Grand potential of free fermions on a three-dimensional net with coordination 2, 3 and 4 at T = 1

The infinite net has sites A to E in each cell (r₁,r₂,r₃). The bonds are A–B, A–E(0,0,−1), B–C, B–C(1,0,0), B–D, C–D(0,−1,0), D–E, D–E(−1,0,0) and their translates, where a bare letter means cell 0. Spinless fermions hop with the one-particle matrix h, whose elements are −1 on every bond, at zero chemical potential. With Boltzmann's constant 1, bound W = −T ln 2 − Ω, where Ω is the grand potential per site.

Bounds are rounded outwards (lower ones down, upper ones up), and the gaps between them come from the printed numbers.

Over h's eigenvalues ε, Ω = ⟨ε⟩/2 − T⟨ln 2cosh(ε/2T)⟩. So W is the mean of g(x) = ln cosh((1/2)√x) over the spectrum of x = h². As a sum of T ln(1 + x/ν²) over Matsubara frequencies ν, g has derivatives of alternating sign. The absolute entries of h map the site weights (2, 4, 4, 4, 3) to (7, 14, 12, 14, 10), at most 7/2 times as much, so x ≤ 49/4.

Summing the squares in a row of hᵏ gives the diagonal of h²ᵏ.
At A, h²: 2×1² = 2; h⁴: 2² + 5×1² = 9; h⁶: 5² + 4² + 13×1² = 54; h⁸: 9² + 8² + 4×7² + 7×2² + 18×1² = 387.
At B, h²: 4×1² = 4; h⁴: 4² + 8×1² = 24; h⁶: 7² + 2×6² + 5² + 3×2² + 14×1² = 172; h⁸: 24² + 6×10² + 9² + 7² + 2×3² + 8×2² + 18×1² = 1374.
At C, h²: 3×1² = 3; h⁴: 3² + 9×1² = 18; h⁶: 3×6² + 3×2² + 13×1² = 133; h⁸: 18² + 2×10² + 5×9² + 2×7² + 2×3² + 7×2² + 15×1² = 1088.
At D, h²: 4×1² = 4; h⁴: 4² + 9×1² = 25; h⁶: 7² + 3×6² + 4×2² + 11×1² = 184; h⁸: 25² + 2×11² + 4×10² + 8² + 2×7² + 9×2² + 20×1² = 1485.
At E, h²: 3×1² = 3; h⁴: 3² + 7×1² = 16; h⁶: 2×6² + 4² + 2×2² + 13×1² = 109; h⁸: 16² + 2×10² + 2×9² + 2×8² + 7² + 9×2² + 15×1² = 846.

For k = 0, 1, …, the moments mₖ = ⟨xᵏ⟩ begin 1, 16/5, 92/5, 652/5, 1036, 44056/5, 391616/5, 3590484/5. The means of (49/4 − x)xᵏ begin 181/20, 104/5, 95, 2807/5, 19399/5, 29614.

A Gauss, Radau or Lobatto rule replaces the spectrum by a few weighted nodes with the same moments up to order K, fixing none, one or both ends of x's range as nodes. The others are the roots of a polynomial that is orthogonal under the weight which vanishes at those ends. The rule integrates a Hermite interpolant of g, whose remainder has one sign, so rules with a node at 0 give lower bounds and the others upper bounds.
K = 1: Lobatto gives (181/245) g(0) + (64/245) g(49/4), so W ≥ 0.283.
   Gauss gives g(16/5), so W ≤ 0.356.
K = 2: Radau gives (51/115) g(0) + (64/115) g(23/4), so W ≥ 0.3299.
   Radau gives 0.9094 g(416/181) + 0.090604 g(49/4) ≈ 0.2395 + 0.0985, so W ≤ 0.3380.
K = 3: Lobatto gives 0.3670 g(0) + 0.59277 g(475/104) + 0.040214 g(49/4) ≈ 0 + 0.28865 + 0.04370, so W ≥ 0.3323.
   Gauss, from the roots of 17x² − 149x + 164, gives 0.69122 g(1.2908) + 0.30878 g(7.4739) ≈ 0.1060 + 0.2275, so W ≤ 0.3335.
K = 4: Radau, from the roots of 41x² − 477x + 1072, gives (75/268) g(0) + 0.5384017 g(3.043628) + 0.181748 g(8.5905) ≈ 0 + 0.183152 + 0.149815, so W ≥ 0.33296.
   Radau, from the roots of 14237x² − 103489x + 88404, gives 0.60474 g(0.98872) + 0.375195 g(6.2803) + 0.0200605 g(49/4) ≈ 0.07185 + 0.23949 + 0.02180, so W ≤ 0.33314.
K = 5: Lobatto, from the roots of 7367x² − 76019x + 148364, gives 0.2539 g(0) + 0.508963 g(2.61371) + 0.227907 g(7.70515) + 0.0092785 g(49/4) ≈ 0 + 0.150814 + 0.172114 + 0.010082, so W ≥ 0.333010.
   Gauss, from the roots of 100x³ − 1401x² + 4697x − 2292, gives 0.460633 g(0.586169) + 0.411178 g(4.27297) + 0.1281891 g(9.150858) ≈ 0.032958 + 0.188965 + 0.111113, so W ≤ 0.333036.
K = 6: Radau, from the roots of 955x³ − 16514x² + 81323x − 103843, gives 0.2209 g(0) + 0.4268980 g(1.985604) + 0.264090 g(5.70127) + 0.0881496 g(9.60528) ≈ 0 + 0.0981998 + 0.1554385 + 0.0793848, so W ≥ 0.333023.
   Radau, from the roots of 3075760x³ − 38737723x² + 112821511x − 43462476, gives 0.40819 g(0.45322) + 0.42113 g(3.6885) + 0.165707 g(8.45280) + 0.0049775 g(49/4) ≈ 0.022701 + 0.170079 + 0.134839 + 0.005409, so W ≤ 0.333028.

Gaps are relative to the last row's midpoint, W ≈ 0.333.
K | W ≥ | W ≤ | gap/W
6 | 0.3330231 | 0.3330273 | 0.0013%
7 | 0.33302424 | 0.33302491 | 0.00020%
8 | 0.33302458 | 0.33302470 | 3.6×10⁻⁵%
These rules and 14 exact moments took 0.4 s. The high-temperature series begins 2/5 − 23/240 + 163/3600 − 629/23040 ≈ 0.3221. At K = 8, knowing only x ≤ 49/2 gives W ≤ 0.33302478, and having no ceiling W ≤ 0.33302491, which multiply the gap by 1.7 and 2.8.

The derivatives of ½√x tanh(√x/2T) and of √x alternate too. At K = 8, the first gives the energy −0.5697233 ≤ ⟨H − μN⟩ ≤ −0.5697218 per site, hence for the entropy s = (⟨H − μN⟩ − Ω)/T, 0.4564484 ≤ s ≤ 0.4564501. The second gives −0.785 ≤ Ω ≤ −0.759 at T = 0.